Exactly solvable pieces for the mixed-spin (1, 1/2) Heisenberg model on the three-dimensional Lieb lattice

Spins 1 (A sites) and 1/2 (B sites) sit on the infinite three-dimensional Lieb lattice (a simple cubic lattice with an extra site on every bond). Its 3D cell has four sites (A, B1 to B3), and B1(0,1,0) is B1 shifted by (0,1,0) cells. Each cell's six bonds are equivalent, with J = 1: A–B1, A–B1(0,1,0), A–B2, A–B2(0,0,1), A–B3, A–B3(−1,0,0).
H = Σ J Sᵢ·Sⱼ counts each bond once, with ħ = 1. Bound the ground-state energy per site, e.

Decimal bounds are rounded outwards (lower ones down, upper ones up). Gaps and percentages come from the printed numbers.

Let c be the mean of ⟨S·S⟩ over the bonds. There are 3/2 bonds per site, so e = (3/2)c. An operator inequality on a small piece, averaged over its symmetry copies, constrains c in any state. Minimizing e under such constraints gives a lower bound. A piece's sites are numbered as listed, and a sum of spins shares its letter with its quantum number.

Single bonds allow −1 ≤ c ≤ 1/2 for spins 1/2 and 1, so e ≥ −3/2, with the optimum c = −1.

Stars.
(a) On the six-arm star {A, B1, B2, B3, B1(0,1,0), B2(0,0,1), B3(−1,0,0)}, K = S₂+…+S₇ and T = S₁+K give S₁·K = (1/2)T(T+1) − (1/2)K(K+1) − 1, with minimum −4 at (K, T) = (3, 2) (next −3 at (2, 1), then −2 at (1, 0)). Its six bonds give 6c ≥ −4, which the last optimum's −6 violates.
By (a), e = (1/4)(6c) ≥ −1, now at c = −2/3.

Trial states give upper bounds.
Put B1, B2 and B3 down and A up in every cell. Then 6 of 6 bonds are antiparallel, so c = −1/2 and e ≤ −3/4 = −0.75.
On each antiparallel bond, with i up and j down, now apply exp(−2iθ SˣᵢSʸⱼ), and write s = sin θ, u = cos θ. These gates commute, and a partner of spin S shortens a site's mean spin by u^(2S). Summing 2S over a site's partners gives m = 6 (A) and 4 (B1, B2, B3). With g = uᵐ⁻¹, a gated bond's ⟨S·S⟩ is multiplied by gᵢgⱼ + s(gᵢ + gⱼ):
  c = −(1/2)u⁸ − (1/2)su³ − (1/2)su⁵
At s = 0.21, c ≈ −0.60939999 and e ≤ −0.9140.

Each row keeps the pieces above it, except in the last column. Gaps run from the exact fractions above to the −0.9140 of the gated state, relative to its magnitude.
pieces added | inequalities kept for these pieces (the strongest for each left side) | e ≥ | gap | e ≥ from these and single bonds
single bonds | 2 | −1.5000 | 64% | −1.5000
stars | 1 | −1.0000 | 9.4% | −1.0000

So −1.0000 ≤ e ≤ −0.9140.